Density-matrix bounds for bromoacetylene (HCCBr) as the C2–Br bond stretches, (8e, 8o)

The model geometry is linear, with these bond lengths in Å: C1–C2 1.21; C2–Br 1.78; C1–H 1.07. From there C2–Br is set to r = 1.5, 1.78, 2.1, 2.6, 3, 3.6 and 4.5 Å, the pieces moving rigidly. At each point H is the Coulomb Hamiltonian of 8 electrons in the 8 natural orbitals of a ¹A₁ CASSCF/cc-pVDZ solution, with 20 inner orbitals (11 a₁, 1 a₂, 4 b₁, 4 b₂) kept full. This finite model is defined by its integrals in double precision, and its lower bounds say nothing about the continuum.

Orbitals at 1.78 Å (C2v labels; main atomic weights):
1 (a₁): σ(C1–H); H 1s 41%, C1 2p 30%
2 (a₁): σ(C2–Br); Br 4p 52%, C2 2p 23%
3 (b₁), 4 (b₂): π(C1–C2); C 2p 100%
5 (b₁), 6 (b₂): π*(C1–C2); C1 2p 49%, C2 2p 47%
7 (a₁): σ*(C2–Br); Br 4p 44%, C2 2p 23%
8 (a₁): σ*(C1–H); H 1s 56%, C1 2s 25%

E(r) is H's lowest singlet eigenvalue, in millihartree (mEh) from −2648.615 hartree. The correlation energy will mean its depth below the restricted Hartree–Fock solution of H that is reached from Φ, the closed-shell determinant of these orbitals with most weight in that state. How do the lower bounds hold up along this path, and do MP2 or coupled cluster fall below them?

Energy bounds are rounded outwards (lower ones down, upper ones up), and MP2, CCSD and CCSD(T) energies towards E. The bounds' gaps, and the percentages that follow, come from the printed numbers.

⟨H⟩ is linear in the one- and two-electron density matrices (the moments), so its minimum under conditions that every state obeys is a lower bound, here certified in interval arithmetic. The minimizing moments are called the optimum. With annihilators a, occupations n = a†a and their total N, ⟨B†B⟩ ≥ 0 for any linear combination B of monomials aa (D), a†a† (Q) or a†a (G). For aaa (T1) or a†aa (T2), the three-electron terms cancel in ⟨B†B + BB†⟩ ≥ 0. The moments are spin-invariant, and obey the sum rules ⟨X(N − 8)⟩ = ⟨XS_z⟩ = 0 for X = 1 or a†a.

Full CI gives the trial state Ψ (¹A₁), which is numerically exact, so the gaps below are the lower bounds' own slack.
r | natural occupations | weight of Φ | correlation energy | E ≤
1.5 Å | 1.99 1.98 1.94 1.94 0.06 0.06 0.02 0.01 | 0.93 | 104 | −20.335
1.78 Å | 1.98 1.97 1.94 1.94 0.06 0.06 0.03 0.02 | 0.92 | 114 | −114.176
2.1 Å | 1.98 1.93 1.93 1.93 0.07 0.07 0.07 0.02 | 0.89 | 129 | −96.211
2.6 Å | 1.98 1.92 1.92 1.77 0.23 0.08 0.08 0.02 | 0.81 | 163 | −35.171
3 Å | 1.98 1.92 1.92 1.53 0.47 0.08 0.08 0.02 | 0.70 | 202 | −7.196
3.6 Å | 1.98 1.92 1.92 1.23 0.77 0.08 0.08 0.02 | 0.55 | 260 | 6.037
4.5 Å | 1.98 1.92 1.92 1.05 0.95 0.09 0.09 0.02 | 0.47 | 310 | 8.209

Lower bounds, with each gap as a share of the correlation energy:
r | DQ | DQG | DQG+T1 | DQG+T1+T2
1.5 Å | −885 (831%) | −31.36 (11%) | −23.90 (3.4%) | −21.042 (0.68%)
1.78 Å | −1205 (957%) | −127.50 (12%) | −118.82 (4.1%) | −115.010 (0.73%)
2.1 Å | −1339 (963%) | −112.16 (12%) | −101.93 (4.4%) | −97.222 (0.78%)
2.6 Å | −1339 (800%) | −56.4 (13%) | −42.46 (4.5%) | −36.422 (0.77%)
3 Å | −1298 (639%) | −32.2 (12%) | −15.04 (3.9%) | −8.524 (0.66%)
3.6 Å | −1246 (482%) | −19.1 (9.7%) | −1.31 (2.8%) | 4.619 (0.55%)
4.5 Å | −1202 (390%) | −16.0 (7.8%) | 1.40 (2.2%) | 6.807 (0.45%)
mean seconds | 0.2 | 0.3 | 0.7 | 3.6

Next is the DQG optimum, uncertified. An eigenvalue is the least value of a condition's mean square over B with coefficients of norm 1 (– if above −10⁻⁵).
r | DQG gap | largest difference from Ψ's occupations | T1 eigenvalue | T2 eigenvalue | gap closed by T1
1.5 Å | 11.025 | 0.0085 | −0.0063 | −0.0074 | 68%
1.78 Å | 13.324 | 0.010 | −0.0082 | −0.010 | 65%
2.1 Å | 15.949 | 0.013 | −0.0097 | −0.015 | 64%
2.6 Å | 21.229 | 0.052 | −0.016 | −0.021 | 66%
3 Å | 25.004 | 0.077 | −0.027 | −0.031 | 69%
3.6 Å | 25.137 | 0.080 | −0.026 | −0.029 | 71%
4.5 Å | 24.209 | 0.073 | −0.023 | −0.026 | 72%

At 1.78 Å, Ψ has the leading weights |22220000⟩ 0.916, |22111100⟩ 0.020, |22022000⟩ 0.016 (digits are occupations of that point's natural orbitals, in order). The DQG optimum violates T2, for example on orbitals 2 [σ(C2–Br)], 3 [π(C1–C2)], 5 [π*(C1–C2)] and 7 [σ*(C2–Br)]. Take B₁ = a†₅↓a₇↓a₇↑ and B₂ = a†₃↓a₇↑a₂↓ (braces are anticommutators).
rounded mean of | Ψ | DQG
{B₁†, B₁} = (1−n₅↓)n₇↑n₇↓ + n₅↓(1−n₇↑)(1−n₇↓) = n₅↓ − n₅↓n₇↑ − n₅↓n₇↓ + n₇↑n₇↓ | 0.0393 | 0.0432
{B₂†, B₂} = n₂↓(1−n₃↓)n₇↑ + (1−n₂↓)n₃↓(1−n₇↑) | 0.0038 | 0.0007
{B₁†, B₂} = −[n₇↑ + (1−n₇↑)]a†₃↓a†₇↓a₅↓a₂↓ = −a†₃↓a†₇↓a₅↓a₂↓ | 0.0100 | 0.0118
In the last column the cross term's size exceeds the Cauchy–Schwarz limit √(0.0432×0.0007) = 0.0055. For B = B₁ − 3B₂, ⟨B†B + BB†⟩ = 0.0432 + 9×0.0007 − 6×0.0118 = −0.0213, against 0.0135 in Ψ. Alone, this 2×2 block gives E ≥ −127.43, closing 0.5% of the gap.

That optimum also violates T1, for example on orbitals 3 [π(C1–C2)] and 5 [π*(C1–C2)]. For B = a₅↑a₃↓a₃↑, {B†, B} = n₃↑n₃↓n₅↑ + (1−n₃↑)(1−n₃↓)(1−n₅↑) = 1 − n₃↑ − n₃↓ − n₅↑ + n₃↑n₃↓ + n₃↑n₅↑ + n₃↓n₅↑ has the mean 0.001 in Ψ, but −0.002 in that optimum. Alone, this inequality gives E ≥ −127.46, closing 0.3% of the gap.

At 3.6 Å, where the DQG gap is largest in mEh, Ψ has the leading weights |22220000⟩ 0.553, |22202000⟩ 0.340, |21211100⟩ 0.015. The DQG optimum violates T1, for example on orbitals 2 [π(C1–C2)] and 6 [π*(C1–C2)]. For B = a₆↑a₂↓a₂↑, {B†, B} = n₂↑n₂↓n₆↑ + (1−n₂↑)(1−n₂↓)(1−n₆↑) = 1 − n₂↑ − n₂↓ − n₆↑ + n₂↑n₂↓ + n₂↑n₆↑ + n₂↓n₆↑ has the mean 0.001 in Ψ, but −0.015 in that optimum. Alone, this inequality gives E ≥ −18.7, closing 1.6% of the gap.

That optimum also violates T2, for example on orbitals 2 [π(C1–C2)], 4 [σ(C2–Br)] and 5 [σ*(C2–Br)]. For B = a†₂↓a₅↑a₄↑, {B†, B} = (1−n₂↓)n₄↑n₅↑ + n₂↓(1−n₄↑)(1−n₅↑) = n₂↓ − n₂↓n₄↑ − n₂↓n₅↑ + n₄↑n₅↑ has the mean 0.006 in Ψ, but −0.011 in that optimum. Alone, this inequality gives E ≥ −18.9, closing 0.8% of the gap.

At 4.5 Å, Ψ has the leading weights |22220000⟩ 0.470, |22202000⟩ 0.423, |21211100⟩ 0.015. The DQG optimum violates T1, for example on orbitals 2 [π(C1–C2)] and 6 [π*(C1–C2)]. For B = a₆↑a₂↓a₂↑, {B†, B} = n₂↑n₂↓n₆↑ + (1−n₂↑)(1−n₂↓)(1−n₆↑) = 1 − n₂↑ − n₂↓ − n₆↑ + n₂↑n₂↓ + n₂↑n₆↑ + n₂↓n₆↑ has the mean 0.001 in Ψ, but −0.015 in that optimum. Alone, this inequality, the better of two tried, gives E ≥ −15.5, closing 2.1% of the gap.

MP2, CCSD (iterated from the CISD amplitudes) and CCSD(T) are floating-point values for the same H, on the restricted Hartree–Fock solution that Φ relaxes to. A value below a lower bound is marked with the first rung that shows it. A ? means that the printed bounds do not decide. Unmarked values lie above E.
r | HOMO–LUMO gap (hartree) | MP2 | CCSD | CCSD(T)
1.5 Å | 0.73 | −2.4 | −19.36 | −19.54
1.78 Å | 0.74 | −93.3 | −113.06 | −113.28
2.1 Å | 0.56 | −69.9 | −94.98 | −95.24
2.6 Å | 0.38 | 7.3 | −34.04 | −34.41
3 Å | 0.31 | 53.2 | −6.66 | −7.248 ?
3.6 Å | 0.22 | 80.7 | 5.16 ? | 4.09 < DQG+T1+T2
4.5 Å | 0.14 | 53.8 | 6.1 < DQG+T1+T2 | 4.6 < DQG+T1+T2
CCSD(T) is below this H's exact energy at 3.6 Å and 4.5 Å, at 4.5 Å by at least 6.807 − 4.6 = 2.207 mEh (0.71% of the correlation energy). CCSD is below this H's exact energy at 4.5 Å, by at least 6.807 − 6.1 = 0.707 mEh (0.23% of the correlation energy).

One point's lower bound and another's upper bound enclose E(4.5 Å) − E(1.78 Å), which the trial energies put at 122.385.
conditions | at least | at most | width over that
DQG | −16.0 − (−114.176) = 98.176 | 8.209 − (−127.50) = 135.709 | 31%
DQG+T1 | 1.40 − (−114.176) = 115.576 | 8.209 − (−118.82) = 127.029 | 9.4%
DQG+T1+T2 | 6.807 − (−114.176) = 120.983 | 8.209 − (−115.010) = 123.219 | 1.8%
DQG proves that 1.78 Å is the lowest of these points in this orbital space, whereas DQ cannot rule out 1.5 Å, 2.1 Å, 2.6 Å, 3 Å, 3.6 Å or 4.5 Å.